Four charged spinless bosons on a sphere around a monopole

Four charged spinless bosons move on a continuous sphere of radius R = 1 bohr, pierced evenly by two flux quanta (all Landau levels, no Zeeman term). In units of R and ħ²/mR², and with kinetic momenta π, H = Σ½πᵢ² + ΣV over six pairs, with V = 1/r along the chord r. E is the lowest level with L = 4.

Bounds are rounded outwards (lower ones down, upper ones up); a tiny safety margin can shift even round values. Gaps come from the printed numbers.

Shells l = 1, 2, 3, 4, … have energies 0.5, 2.5, 5.5, 9.5, … This symmetry first occurs in the configuration (1)⁴, and has 1, 1, 3, 2, 2, 5, 2, … multiplets at kinetic energies 2, 4, 6, 7, 8, 9, 10, … So r ≤ 2 gives E ≥ 2 + 6 × 0.5 = 5.

In Legendre polynomials 1/r = ΣPₖ and r = 4/3 − (4/5)P₁ − (4/21)P₂ − (4/45)P₃ − … By exchange symmetry and angular momentum J, that state and the first of some other symmetries have these numbers of pairs.
pair | J | ⟨1/r⟩ = ⟨P₀⟩ + ⟨P₁⟩ + … | ⟨r⟩ | L = 4 | L = 2 | L = 0 | L = 5
(1)², symmetric | 0 | 1 − 1/2 + 1/10 = 3/5 | 12/7 | 0 | 7/3 | 10/3 | 0
(1)², symmetric | 2 | 1 + 1/4 + 1/100 = 63/50 | 198/175 | 6 | 11/3 | 8/3 | 3
(1)(2), symmetric | 3 | 1 + 7/15 + 3/35 + 1/245 = 1144/735 | 416/441 | 0 | 0 | 0 | 3
For L = 4, first order is 2 + 1 × (7.5600), so E ≤ 9.561. Bazley's V ≥ Π(ΠV⁻¹Π)⁻¹Π, with Π projecting on this configuration, puts 1/⟨r⟩ for ⟨1/r⟩, giving 2 + 1 × (5.3030) ≈ 7.303, but the untouched levels start at 4, so only that much is proved.

Projecting V + c on all products under a kinetic cut leaves the others above cut − 6c. For example 1/(V + 3.4) ≈ 0.234 − 0.0384P₁ − 0.0275P₂ − 0.0209P₃ − … Against Rayleigh–Ritz there, relative to the Coulomb shift 6.21:
cut | multiplets | c | lower | upper | gap | time
6 | 2 | 0 | 6.000 | 8.532 | 41% | 4 ms
7 | 5 | 0 | 7.000 | 8.464 | 24% | 10 ms
10 | 14 | 0.2 | 7.853 | 8.304 | 7.3% | 20 ms
13 | 29 | 0.7 | 7.943 | 8.267 | 5.2% | 50 ms
17 | 69 | 1.4 | 8.007 | 8.236 | 3.7% | 90 ms
22 | 143 | 2.2 | 8.043 | 8.222 | 2.9% | 0.30 s
29 | 308 | 3.4 | 8.073 | 8.213 | 2.3% | 1.5 s
At the last cut c = 0 would give 8.007. Altogether 8.073 ≤ E ≤ 8.213. In the trial state's main configurations, the projected (and trial) state has weight 0.734 (0.700) in (1)⁴, 0.236 (0.259) in (1)³(2), 0.010 (0.012) in (1)²(2)², 0.007 (0.010) in (1)³(3) and 0.005 (0.006) in (1)²(2)(3), and its pairs average P₁ ≈ −0.007 (−0.021), P₂ ≈ −0.048 (−0.053) and P₃ ≈ −0.012 (−0.016).

The same method encloses those other symmetries' lowest levels.
symmetry | first in | first order | lowest level | against E
L = 2 | (1)⁴ | 2 + 1 × (1.4000 + 4.6200) ≈ 8.020 | [7.25, 7.38] | 0.693 to 0.963 below
L = 0 | (1)⁴ | 2 + 1 × (2.0000 + 3.3600) ≈ 7.360 | [6.95, 7.08] | 0.993 to 1.263 below
L = 5 | (1)³(2) | 4 + 1 × (3.7800 + 4.6694) ≈ 12.449 | [10.69, 10.94] | 2.477 to 2.867 above